Two bosons in a tilted box with a barrier, in one dimension

Two bosons (ħ = m = 1) move in the continuum between hard walls at x = ±6, in the potential v(x) = 0.5x + χ[0.25, 0.75], where χ is 1 on its interval and 0 elsewhere. They have the softened dipolar repulsion w(r) = 1/(r² + 1)^(3/2). E is the lowest level, and E′ the second level.

Bounds, including those on one-particle levels and Onsager's cost, are rounded outwards (lower ones down, upper ones up). Tabulated gaps come from the printed numbers.

The lowest one-particle levels are:
orbital | free wavenumber | energy to first order in v | certified at least
1 | (1/12)π | 0.034 + 0.082 | −1.831
2 | (1/6)π | 0.137 + 0.006 | −0.956
3 | (1/4)π | 0.308 + 0.070 | −0.230
4 | (1/3)π | 0.548 + 0.022 | 0.474
Dropping w gives E ≥ −2 × 1.831 = −3.662.

Onsager: w is positive definite, so the two particles with countercharges 0.8 and 0.8 at −5 and −3.75 have energy ≥ 0, self-terms included. In place of their repulsion, v gains 0.8w(|x + 5|) + 0.8w(|x + 3.75|), at a cost of ½(2 + 0.8² + 0.8²)w(0) + 0.64w(1.25) ≤ 1.797. The new levels give E ≥ −2 × 0.950 − 1.797 = −3.697, worse than dropping w.

A preliminary trial state gives E ≤ −3.13. Bazley's inequality w ≥ P[P(w + c)⁻¹P]⁻¹P − c holds for any projection P and shift c > 0. If P keeps the orbital products with energy under the cutoff −3.13 + c, all others stay at or above −3.13, and a finite matrix gives the bound. For the orbitals (1,1) alone, ⟨w⟩ ≈ 0.576 would become 1/0.6609 − 1 ≈ 0.513 at c = 1. The cutoff −2.13 keeps (1,1) and (1,2), where 1/(w + 1) ≈ [[0.661, −0.059], [−0.059, 0.733]]. From unrounded entries and orbital energies, H becomes [[−3.138, 0.122], [0.122, −2.412]], which gives −3.158. The best trial state's main configurations in the first eight orbitals have these uncertified weights.
orbitals | energy | in that matrix's lowest state | in the best trial state
(1,1) | −2 × 1.831 = −3.662 | 0.9741 | 0.9553
(1,2) | −1.831 − 0.956 = −2.787 | 0.0259 | 0.0289
(2,2) | −2 × 0.956 = −1.912 | left out | 0.0086
(1,3) | −1.831 − 0.230 = −2.061 | left out | 0.0019
(2,3) | −0.956 − 0.230 = −1.186 | left out | 0.0018
(1,4) | −1.831 + 0.474 = −1.357 | left out | 0.0014
(3,3) | −2 × 0.230 = −0.460 | left out | 0.0005
all others | – | under 0.0005 | 0.0016

Rayleigh–Ritz gives upper bounds, and gaps are relative to w's effect, 0.525.
c | cutoff | states | lower | upper | gap | time
1 | −2.13 | 2 | −3.158 | −3.104 | 10% | 80 ms
2 | −1.13 | 6 | −3.143 | −3.129 | 2.7% | 70 ms
5 | 1.87 | 23 | −3.1372 | −3.1353 | 0.36% | 90 ms
10 | 6.87 | 75 | −3.13671 | −3.13652 | 0.036% | 0.11 s
30 | 26.87 | 303 | −3.1366686 | −3.1366655 | 0.00059% | 0.31 s
So −3.1366686 ≤ E ≤ −3.1366655. Even without w, the enclosures of the orbital energies would leave a gap of 1.6×10⁻⁶. The trial state has ⟨w⟩ ≈ 0.466 and largest natural occupations 1.972, 0.026, 0.001, under 0.001.

The same method encloses the other states.
state | bound without w | main orbitals and weight | lower | upper | minus E
second level | −2.787 | (1,2), 85% | −2.4154942 | −2.4154906 | [0.7211713, 0.7211780]
third level | −2.061 | (1,3), 81% | −1.7746872 | −1.7746801 | [1.3619783, 1.3619885]

Other repulsions give:
w | E | E′ − E
0.1/(r² + 1)^(3/2) | [−3.60473, −3.60472] | [0.86168, 0.86171]
0.25/(r² + 1)^(3/2) | [−3.52069, −3.52068] | [0.84027, 0.84029]
0.5/(r² + 1)^(3/2) | [−3.38558, −3.38557] | [0.80186, 0.80188]
1.5/(r² + 1)^(3/2) | [−2.92130, −2.92128] | [0.65043, 0.65046]